Hydrogen at the focus of a hard half spheroid

Let r₁ and r₂ be the distances from z = −0.5 and z = 0.5 on the axis. An electron is kept to r₁ + r₂ < 1.5 and z > 0, with ψ = 0 on the boundary and H = −½∇² − 1/r₂, in atomic units. Enclose E, the lowest level with L_z = 1, in the 3D continuum.

Bounds are rounded outwards (lower ones down, upper ones up), as are the least and greatest ratios before they are added. Gaps come from the printed numbers.

Removing the wall gives E ≥ −1/8. The ball of radius 0.25 about the nucleus fits inside, so a local-energy bound in it gives E ≤ 154.2. The ball of radius 0.75 contains the cavity, so a local-energy bound in it gives E ≥ 15.4583.

With ξ, η = (r₁ ± r₂) and ψ = (x + iy) f(ξ)g(η), 2r₁r₂(H − ε)ψ/ψ = α(ξ) + β(η), where
  αf = (1 − ξ²)f″ − 4ξf′ − (½εξ² + ξ)f,
  βg = (η² − 1)g″ + 4ηg′ + (½εη² − η)g.
For positive f and g that vanish at the wall, min α + min β ≥ 0 proves E ≥ ε, and max α + max β ≤ 0 proves E ≤ ε, since (H − ε)ψ/ψ then has one sign (Barta). Put ξ = 1 + ½t in f and η = 1 − t in g, with derivatives in t from now on. When a quotient's numerator and denominator are expanded in t^j(1 − t)^(n − j), it is a weighted mean of the ratios of their coefficients.

At ε = 38:
  αf = −(4t + t²)f″ − (8 + 4t)f′ − (20 + 19.5t + 4.75t²)f, and a finite α needs f″(1) = −(12/5)f′(1),
  f = (1 − t)(31 − 10t − 10t² + 4t³) = 31 − 41t + 14t³ − 4t⁴,
  α = (−292 + 87.5t + 67.75t² + 50.5t³ − 30.5t⁴ − 19t⁵)/(31 − 10t − 10t² + 4t³),
  with ratios −292/31 ≈ −9.419, −1372.5/145 ≈ −9.466, −2502.25/260 ≈ −9.624, −2141.25/224 ≈ −9.559, −836.25/93 ≈ −8.992, −135.75/15 ≈ −9.050.
  βg = −(2t − t²)g″ − (4 − 4t)g′ + (18 − 37t + 19t²)g, and a finite β needs g″(1) = 0,
  g = (1 − t)(2 + 6t + 4t² − 6t³ + t⁴) = 2 + 4t − 2t² − 10t³ + 7t⁴ − t⁵,
  β = (20 + 58t + 132t² − 358t³ + 356t⁴ − 151t⁵ + 19t⁶)/(2 + 6t + 4t² − 6t³ + t⁴),
  with ratios 20/2 ≈ 10.000, 178/18 ≈ 9.889, 722/64 ≈ 11.281, 1150/110 ≈ 10.455, 954/97 ≈ 9.835, 425/42 ≈ 10.119, 76/7 ≈ 10.857.
Since −9.63 + 9.83 > 0, E ≥ 38.

At ε = 41:
  αf = −(4t + t²)f″ − (8 + 4t)f′ − (21.5 + 21t + 5.125t²)f,
  f = (1 − t)(10 − 2t − 5t² + 2t³) = 10 − 12t − 3t² + 7t³ − 2t⁴,
  α = (−119 + 49t + 8.25t² + 16.25t³ − 16.375t⁴ − 10.25t⁵)/(10 − 2t − 5t² + 2t³),
  with ratios −119/10 ≈ −11.900, −546/48 ≈ −11.375, −985.75/87 ≈ −11.330, −855/75 ≈ −11.400, −358.125/31 ≈ −11.552, −72.125/5 ≈ −14.425.
  βg = −(2t − t²)g″ − (4 − 4t)g′ + (19.5 − 40t + 20.5t²)g,
  g = (1 − t)(2 + 7t + 4t² − 3t³ − 4t⁴ + 2t⁵) = 2 + 5t − 3t² − 7t³ − t⁴ + 6t⁵ − 2t⁶,
  β = (19 + 92.5t + 13t² + 13t³ − 176t⁴ + 245.5t⁵ − 162t⁶ + 41t⁷)/(2 + 7t + 4t² − 3t³ − 4t⁴ + 2t⁵),
  with ratios 19/2 ≈ 9.500, 225.5/21 ≈ 10.738, 967/88 ≈ 10.989, 2130.5/192 ≈ 11.096, 2521/234 ≈ 10.774, 1712/159 ≈ 10.767, 606/56 ≈ 10.821, 86/8 ≈ 10.750.
Since −11.33 + 11.10 < 0, E ≤ 41.

Polynomials fitted to flatten α and β do better, and are checked exactly. Numerical solutions guide the fits and each ε. The ranges are taken at ε ≈ E, and gaps are relative to the rise 39.8 above the free level. Degree 2 gave no enclosure.
degree | range of α | range of β | lower | upper | relative gap | seconds
3 | 3.8 | 4.9 | 31 | 61 | 0.75 | 0.2
4 | 0.16 | 1.1 | 38.7 | 41.5 | 0.070 | 0.1
6 | 0.0020 | 0.025 | 39.632 | 39.683 | 0.0013 | 0.1
8 | 1.2e-5 | 4.3e-4 | 39.65735 | 39.65818 | 2.1e-5 | 0.2
11 | 3.0e-9 | 6.1e-7 | 39.6577602 | 39.6577614 | 3.0e-8 | 0.2
15 | 4.0e-14 | 1.7e-9 | 39.6577608155 | 39.6577608187 | 8.0e-11 | 0.3
α and β approach the separation constants −10.62 and 10.62 (uncertified).

Varying the wall's ξ:
wall's ξ | lower | upper
1.35 | 57.82484 | 57.82485
1.5 | 39.65776 | 39.65777
1.7 | 27.00001 | 27.00002
1.9 | 19.81627 | 19.81628